Order of two Bloch levels at A in a hexagonal lattice with space group P312

A particle in the infinite continuum has H = −∇² + V, with

V = −0.2 C₁ − 0.2 C₂
C₁ = sin x − sin y − sin(x − y)
C₂ = cos(2x − y − z) + cos(x − 2y + z) + cos(x + y + z)

The coordinates are the phases bᵢ·r of the cell's reciprocal basis, so ∇² = ∂x² + ∂x∂y + ∂y² + 1.5∂z², with energies in units of ħ²b₁²/2m. Reciprocal vectors G = (h, j, l) have integer entries, and |G|² = h² + hj + j² + 1.5l².

At Bloch vector k = (0, 0, 1/2), sector A is even under (x, y, z) → (−x + y, −x, z), and odd under (−x + y, y, −z). Sector B is even under (−x + y, −x, z) and (−y, −x, −z). Bound their lowest levels, E_A and E_B, and Δ = E_B − E_A.

Bounds are rounded outwards (lower ones down, upper ones up). Percentages, and bounds on Δ for this V, come from the printed numbers.

Term by term V ≥ −(0.2×3 + 0.2×3) = −1.2, and subdividing the cell proves V ≥ v = −1.12.

Sector A has symmetrized waves of kinetic energy 0.375, 1.375, 1.375, …, of which twelve are needed.

function | kinetic energy t | mean square
f₁ = sin(z/2) | 0.375 | 1/2
f₂ = [sin x − sin y − sin(x − y)] sin(z/2) | 1.375 | 3/4
f₃ = [cos x + cos y + cos(x − y)] sin(z/2) | 1.375 | 3/4
f₄ = sin(2x − y + z/2) − sin(x − 2y − z/2) − sin(x + y − z/2) | 3.375 | 3/2
f₅ = sin(2x − y − z/2) − sin(x − 2y + z/2) − sin(x + y + z/2) | 3.375 | 3/2
f₆ = [sin 2x − sin 2y − sin(2x − 2y)] sin(z/2) | 4.375 | 3/4
f₇ = [cos 2x + cos 2y + cos(2x − 2y)] sin(z/2) | 4.375 | 3/4
f₈ = [sin x − sin y − sin(x − y)] sin(3z/2) | 4.375 | 3/4
f₉ = sin(2x − y − 3z/2) − sin(x − 2y + 3z/2) − sin(x + y + 3z/2) | 6.375 | 3/2
f₁₀ = cos(3x − 2y − z/2) − cos(3x − y − z/2) − cos(2x − 3y + z/2) + cos(2x + y + z/2) + cos(x − 3y + z/2) − cos(x + 2y + z/2) | 7.375 | 3
f₁₁ = [sin 2x − sin 2y − sin(2x − 2y)] sin(3z/2) | 7.375 | 3/4
f₁₂ = cos(3x − 2y − 3z/2) − cos(3x − y − 3z/2) − cos(2x − 3y + 3z/2) + cos(2x + y + 3z/2) + cos(x − 3y + 3z/2) − cos(x + 2y + 3z/2) | 10.375 | 3

C₁f₁ = f₂
C₂f₁ = (1/2) f₅ − (1/2) f₉
Vf₁ = −0.2 f₂ − 0.1 f₅ + 0.1 f₉
C₁f₂ = (3/2) f₁ − f₃ + (1/2) f₄ − (1/2) f₅ − (1/2) f₇
C₂f₂ = −(1/2) f₂ + (1/2) f₆ + (1/2) f₈ + (1/4) f₁₀ − (1/2) f₁₁ − (1/4) f₁₂
Vf₂ = −0.3 f₁ + 0.1 f₂ + 0.2 f₃ − 0.1 f₄ + 0.1 f₅ − 0.1 f₆ + 0.1 f₇ − 0.1 f₈ − 0.05 f₁₀ + 0.1 f₁₁ + 0.05 f₁₂

So f₁ has energy θ = 0.375, and squared couplings (after normalization) w₂ = 0.2²×(3/2) = 0.06, w₅ = 0.1²×3 = 0.03 and w₉ = 0.1²×3 = 0.03. Orthogonal to f₁ and f₂, H ≥ t + v ≥ 1.375 − 1.12 = 0.255. So E = 0.208 is a lower bound if the Schur complement of H − E on f₁ and f₂ is nonnegative. Each other function lowers that by at most the product of its couplings over t + v − E, which leaves 1/2 × [[a, b], [b, c]], with
a = 0.167 − 0.03/2.047 − 0.03/5.047 ≥ 0.1464
c = 1.9005 − 0.06/0.047 − 0.06/2.047 − 0.045/3.047 − 0.03/6.047 − 0.015/9.047 ≥ 0.5732
|b| = |−0.3 + 0.03/2.047| ≤ 0.2854
As a > 0 and ac ≥ b², E_A ≥ 0.208. From above, f₁ + u f₂ has energy (0.375 − 0.6 u + 2.2125 u²)/(1 + 1.5 u²), and u = 0.17 gives E_A ≤ 0.323.

Sector B starts at t = 0.375, 1.375, 1.375, …, of which twelve are needed.

function | t | mean square
g₁ = cos(z/2) | 0.375 | 1/2
g₂ = [cos x + cos y + cos(x − y)] cos(z/2) | 1.375 | 3/4
g₃ = [sin x − sin y − sin(x − y)] cos(z/2) | 1.375 | 3/4
g₄ = cos(2x − y + z/2) + cos(x − 2y − z/2) + cos(x + y − z/2) | 3.375 | 3/2
g₅ = cos(2x − y − z/2) + cos(x − 2y + z/2) + cos(x + y + z/2) | 3.375 | 3/2
g₆ = [cos 2x + cos 2y + cos(2x − 2y)] cos(z/2) | 4.375 | 3/4
g₇ = [sin 2x − sin 2y − sin(2x − 2y)] cos(z/2) | 4.375 | 3/4
g₈ = [sin x − sin y − sin(x − y)] cos(3z/2) | 4.375 | 3/4
g₉ = cos(2x − y − 3z/2) + cos(x − 2y + 3z/2) + cos(x + y + 3z/2) | 6.375 | 3/2
g₁₀ = sin(3x − 2y − z/2) − sin(3x − y − z/2) + sin(2x − 3y + z/2) − sin(2x + y + z/2) − sin(x − 3y + z/2) + sin(x + 2y + z/2) | 7.375 | 3
g₁₁ = [sin 2x − sin 2y − sin(2x − 2y)] cos(3z/2) | 7.375 | 3/4
g₁₂ = sin(3x − 2y − 3z/2) − sin(3x − y − 3z/2) + sin(2x − 3y + 3z/2) − sin(2x + y + 3z/2) − sin(x − 3y + 3z/2) + sin(x + 2y + 3z/2) | 10.375 | 3

C₁g₁ = g₃
C₂g₁ = (1/2) g₅ + (1/2) g₉
Vg₁ = −0.2 g₃ − 0.1 g₅ − 0.1 g₉
C₁g₃ = (3/2) g₁ − g₂ + (1/2) g₄ + (1/2) g₅ − (1/2) g₆
C₂g₃ = (1/2) g₃ − (1/2) g₇ + (1/2) g₈ − (1/4) g₁₀ − (1/2) g₁₁ − (1/4) g₁₂
Vg₃ = −0.3 g₁ + 0.2 g₂ − 0.1 g₃ − 0.1 g₄ − 0.1 g₅ + 0.1 g₆ + 0.1 g₇ − 0.1 g₈ + 0.05 g₁₀ + 0.1 g₁₁ + 0.05 g₁₂

Here θ = 0.375, and w₃ = 0.2²×(3/2) = 0.06, w₅ = 0.1²×3 = 0.03 and w₉ = 0.1²×3 = 0.03. Keeping g₁ and g₃, with E = 0.192 below 1.375 − 1.12:
a = 0.183 − 0.03/2.063 − 0.03/5.063 ≥ 0.1625
c = 1.6245 − 0.06/0.063 − 0.06/2.063 − 0.045/3.063 − 0.03/6.063 − 0.015/9.063 ≥ 0.6217
|b| = |−0.3 − 0.03/2.063| ≤ 0.3146
As a > 0 and ac ≥ b², E_B ≥ 0.192. From above, g₁ + u g₃ has energy (0.375 − 0.6 u + 1.9125 u²)/(1 + 1.5 u²), and u = 0.21 gives E_B ≤ 0.313.

So far −0.131 ≤ Δ ≤ 0.105, which leaves the order open. Now let P project on a sector's n functions of least kinetic energy, listed above or not. Ritz's upper bound ignores the rest. Schur's lower bound keeps the couplings to them, but lowers V to −1.12 among them. Aronszajn's lowers W = V + 1.12 ≥ 0 to WP(PWP)⁻¹PW, and also bounds the second level, which Temple's inequality needs.

sector | n | Ritz (upper) | Schur | Aronszajn | Temple | (upper − best lower)/splitting | time
A | 1 | 0.38 | 0.05 | 0.08 | no bound | 1550% | 5 ms
A | 3 | 0.322 | 0.304 | 0.304 | 0.267 | 93% | 5 ms
A | 10 | 0.3145 | 0.3083 | 0.3084 | 0.2829 | 32% | 5 ms
A | 27 | 0.3094143 | 0.3094087 | 0.3094087 | 0.3093440 | 0.029% | 7 ms
A | 62 | 0.30940960 | 0.30940917 | 0.30940917 | 0.30940101 | 0.0022% | 13 ms
A | 141 | 0.30940920 | 0.30940919 | 0.30940919 | 0.30940919 | 5.2×10⁻⁵% | 36 ms
B | 1 | 0.38 | 0.05 | 0.08 | no bound | 1550% | 5 ms
B | 3 | 0.311 | 0.281 | 0.282 | 0.211 | 150% | 5 ms
B | 10 | 0.2952 | 0.2890 | 0.2891 | 0.2556 | 32% | 6 ms
B | 27 | 0.2900627 | 0.2900536 | 0.2900537 | 0.2899180 | 0.046% | 7 ms
B | 62 | 0.29005470 | 0.29005427 | 0.29005427 | 0.29004397 | 0.0022% | 13 ms
B | 141 | 0.29005430 | 0.29005429 | 0.29005429 | 0.29005428 | 5.2×10⁻⁵% | 42 ms

Hence −0.01935491 ≤ Δ ≤ −0.01935489, and B is lower. Among all the levels at this k (uncertified), E_A is band 2 and E_B is band 1.

First-order perturbation theory gives Δ = 0, missing the splitting. Second order gives 0.375 − 0.06/1 − 0.03/3 − 0.03/6 ≈ 0.3000 for A, which is provably too low, by about 49% of |Δ|. For B it gives 0.375 − 0.06/1 − 0.03/3 − 0.03/6 ≈ 0.3000, which is provably too high, by about 51% of |Δ|.

By Hellmann–Feynman, ⟨C⟩ is a level's slope in that term's amplitude. Every term has mean 0 in f₁ and g₁. The means in the converged states are uncertified.

term | mean in state A | in state B
C₁ | 0.50 | 0.69
C₂ | 0.11 | 0.20

Removing any one term leaves a proved |Δ| ≤ 0.000001.